From DG towards DQG, one inequality at a time: isocyanoethylene (H₂CCHNC), (4e, 4o)

The model geometry is planar Cs, with these bond lengths in Å: C1–C2 1.33; C2–N 1.37; C3–N 1.18; C1–H1 1.09; C1–H2 1.09; C2–H3 1.10. Angles: C2–N–C3 180°, N–C2–C1 125°, H3–C2–C1 122°, H1–C1–C2 121°, H2–C1–C2 120°. Dihedral: N–C2–C1–H1 0°. H is the Coulomb Hamiltonian of 4 electrons in the 4 natural orbitals of a ¹A′ CASSCF/cc-pVDZ solution, with 12 inner orbitals (12 a′) kept full. This finite model is defined by its integrals in double precision, and its lower bounds say nothing about the continuum.

Orbitals (Cs labels; main atomic weights):
1 (a″): π(C–N); N 2p 62%, C3 2p 25%
2 (a″): π(C1–C2); C1 2p 47%, C2 2p 40%
3 (a″): π*(C1–C2); C1 2p 49%, C2 2p 39%
4 (a″): π*(C3–N); C3 2p 52%, N 2p 33%

The determinant Φ with occupations |2200⟩ lies at −169.7492 hartree. E is H's lowest singlet eigenvalue, in millihartree (mEh) from there, and −E will be called the correlation energy. Starting from the DG lower bound, how much does each short violated inequality of type Q buy?

Energy bounds are rounded outwards (lower ones down, upper ones up). The gaps and percentages that follow come from the printed numbers.

⟨H⟩ is linear in the one- and two-electron density matrices (the moments), so its minimum under conditions that every state obeys is a lower bound, here certified in interval arithmetic. The minimizing moments are called the optimum. With annihilators a, occupations n = a†a and their total N, ⟨B†B⟩ ≥ 0 for any linear combination B of monomials aa (D), a†a† (Q) or a†a (G). The moments are spin-invariant, and obey the sum rules ⟨X(N − 4)⟩ = ⟨XS_z⟩ = 0 for X = 1 or a†a.

Full CI (20 ¹A′ functions) gives a state Ψ with the leading weights |2200⟩ 0.934, |2020⟩ 0.037, |0202⟩ 0.012, |1111⟩ 0.0061, |1102⟩ 0.0035, |0211⟩ 0.0019 and occupations 1.958, 1.908, 0.091, 0.043. Ψ proves E ≤ −52.150 and is numerically exact, so a lower bound's gap to that is its own slack. DG gives E ≥ −54.211, a gap of 4.0% of the correlation energy, and DQG gives E ≥ −53.883 (3.3%, in 0.04 s). Each step below finds a few monomials that expose a violation in the last optimum, imposes the condition on all their combinations (a small block of its matrix), and minimizes again. Progress is given as a share of the way from DG to DQG. Moments are uncertified, and those of the DG optimum include the occupations 1.955, 1.906, 0.092, 0.046.

Step 1. The optimum violates Q on orbitals 1 [π(C–N)], 2 [π(C1–C2)] and 3 [π*(C1–C2)]. Take B₁ = a†₃↑a†₃↓, B₂ = a†₂↑a†₂↓ and B₃ = a†₁↑a†₁↓.
rounded mean of | Ψ | DG
B₁†B₁ = (1−n₃↑)(1−n₃↓) = 1 − n₃↑ − n₃↓ + n₃↑n₃↓ | 0.9501 | 0.9521
B₂†B₂ = (1−n₂↑)(1−n₂↓) = 1 − n₂↑ − n₂↓ + n₂↑n₂↓ | 0.0403 | 0.0425
B₃†B₃ = (1−n₁↑)(1−n₁↓) = 1 − n₁↑ − n₁↓ + n₁↑n₁↓ | 0.0156 | 0.0181
B₁†B₂ = a₃↓a₃↑a†₂↑a†₂↓ = a†₂↑a†₂↓a₃↓a₃↑ | −0.1903 | −0.1964
B₁†B₃ = a₃↓a₃↑a†₁↑a†₁↓ = a†₁↑a†₁↓a₃↓a₃↑ | −0.0273 | −0.0449
B₂†B₃ = a₂↓a₂↑a†₁↑a†₁↓ = a†₁↑a†₁↓a₂↓a₂↑ | 0.0070 | 0.0022
For B = 2B₁ + 9B₂ + 4B₃, the last column gives ⟨B†B⟩ = 4×0.9521 + 81×0.0425 + 16×0.0181 − 36×0.1964 − 16×0.0449 + 72×0.0022 = −0.0899, against 0.5307 in Ψ. Then E ≥ −54.209, up by 0.002, and 0.6% of the way.

Step 2. The optimum violates Q on orbitals 1 [π(C–N)], 2 [π(C1–C2)], 3 [π*(C1–C2)] and 4 [π*(C3–N)]. Take B₁ = a†₄↑a†₄↓, B₂ = a†₁↑a†₁↓ and B₃ = a†₂↑a†₃↓.
rounded mean of | Ψ | after step 1
B₁†B₁ = (1−n₄↑)(1−n₄↓) = 1 − n₄↑ − n₄↓ + n₄↑n₄↓ | 0.9737 | 0.9753
B₂†B₂ = (1−n₁↑)(1−n₁↓) = 1 − n₁↑ − n₁↓ + n₁↑n₁↓ | 0.0156 | 0.0184
B₃†B₃ = (1−n₂↑)(1−n₃↓) = 1 − n₂↑ − n₃↓ + n₂↑n₃↓ | 0.0041 | 0.0024
B₁†B₂ = a₄↓a₄↑a†₁↑a†₁↓ = a†₁↑a†₁↓a₄↓a₄↑ | −0.1114 | −0.1239
B₁†B₃ = a₄↓a₄↑a†₂↑a†₃↓ = a†₂↑a†₃↓a₄↓a₄↑ | −0.0002 | 0.0005
B₂†B₃ = a₁↓a₁↑a†₂↑a†₃↓ = a†₂↑a†₃↓a₁↓a₁↑ | 0.0000 | −0.0035
For B = B₁ + 7B₂ + 7B₃, the last column gives ⟨B†B⟩ = 0.9753 + 49×0.0184 + 49×0.0024 − 14×0.1239 + 14×0.0005 − 98×0.0035 = −0.0761, against 0.3766 in Ψ. Then E ≥ −54.206, up by 0.003, and 1.5% of the way.

Step 3. The optimum violates Q on orbitals 1 [π(C–N)] and 4 [π*(C3–N)]. Take B₁ = a†₁↑a†₄↓ and B₂ = a†₁↓a†₄↑.
rounded mean of | Ψ | after step 2
B₁†B₁ = (1−n₁↑)(1−n₄↓) = 1 − n₁↑ − n₄↓ + n₁↑n₄↓ | 0.0035 | 0.0013
B₂†B₂ = (1−n₁↓)(1−n₄↑) = 1 − n₁↓ − n₄↑ + n₁↓n₄↑ | 0.0035 | 0.0013
B₁†B₂ = a₄↓a₁↑a†₁↓a†₄↑ = a†₁↓a†₄↑a₄↓a₁↑ | 0.0010 | 0.0017
In the last column the cross term's size exceeds the Cauchy–Schwarz limit √(0.0013×0.0013) = 0.0013. For B = B₁ − B₂, ⟨B†B⟩ = 0.0013 + 0.0013 − 2×0.0017 = −0.0008, against 0.0050 in Ψ. Then E ≥ −54.192, up by 0.014, and 5.8% of the way.

Step 4. The optimum violates Q on orbitals 1 [π(C–N)], 2 [π(C1–C2)] and 4 [π*(C3–N)]. Take B₁ = a†₁↑a†₂↓, B₂ = a†₁↑a†₄↓ and B₃ = a†₁↓a†₄↑.
rounded mean of | Ψ | after step 3
B₁†B₁ = (1−n₁↑)(1−n₂↓) = 1 − n₁↑ − n₂↓ + n₁↑n₂↓ | 0.00600 | 0.01208
B₂†B₂ = (1−n₁↑)(1−n₄↓) = 1 − n₁↑ − n₄↓ + n₁↑n₄↓ | 0.00354 | 0.00162
B₃†B₃ = (1−n₁↓)(1−n₄↑) = 1 − n₁↓ − n₄↑ + n₁↓n₄↑ | 0.00354 | 0.00162
B₁†B₂ = −(1 − n₁↑)a†₄↓a₂↓ | 0.00006 | 0.00073
B₁†B₃ = a₂↓a₁↑a†₁↓a†₄↑ = a†₁↓a†₄↑a₂↓a₁↑ | 0.00014 | −0.00049
B₂†B₃ = a₄↓a₁↑a†₁↓a†₄↑ = a†₁↓a†₄↑a₄↓a₁↑ | 0.00101 | 0.00162
For B = B₁ − 7B₂ + 7B₃, the last column gives ⟨B†B⟩ = 0.01208 + 49×0.00162 + 49×0.00162 − 14×0.00073 − 14×0.00049 − 98×0.00162 = −0.00500, against 0.25506 in Ψ. Then E ≥ −54.189, up by 0.003, and 6.7% of the way.

At step 4, withdrawing the block of step 1, 2, 3 or 4 would cost 0.006, 0.008, under 0.001 or 0.003 mEh. After step 4 the search finds nothing more to add. After step 4, the whole matrix still has an eigenvalue of −0.011 in Q.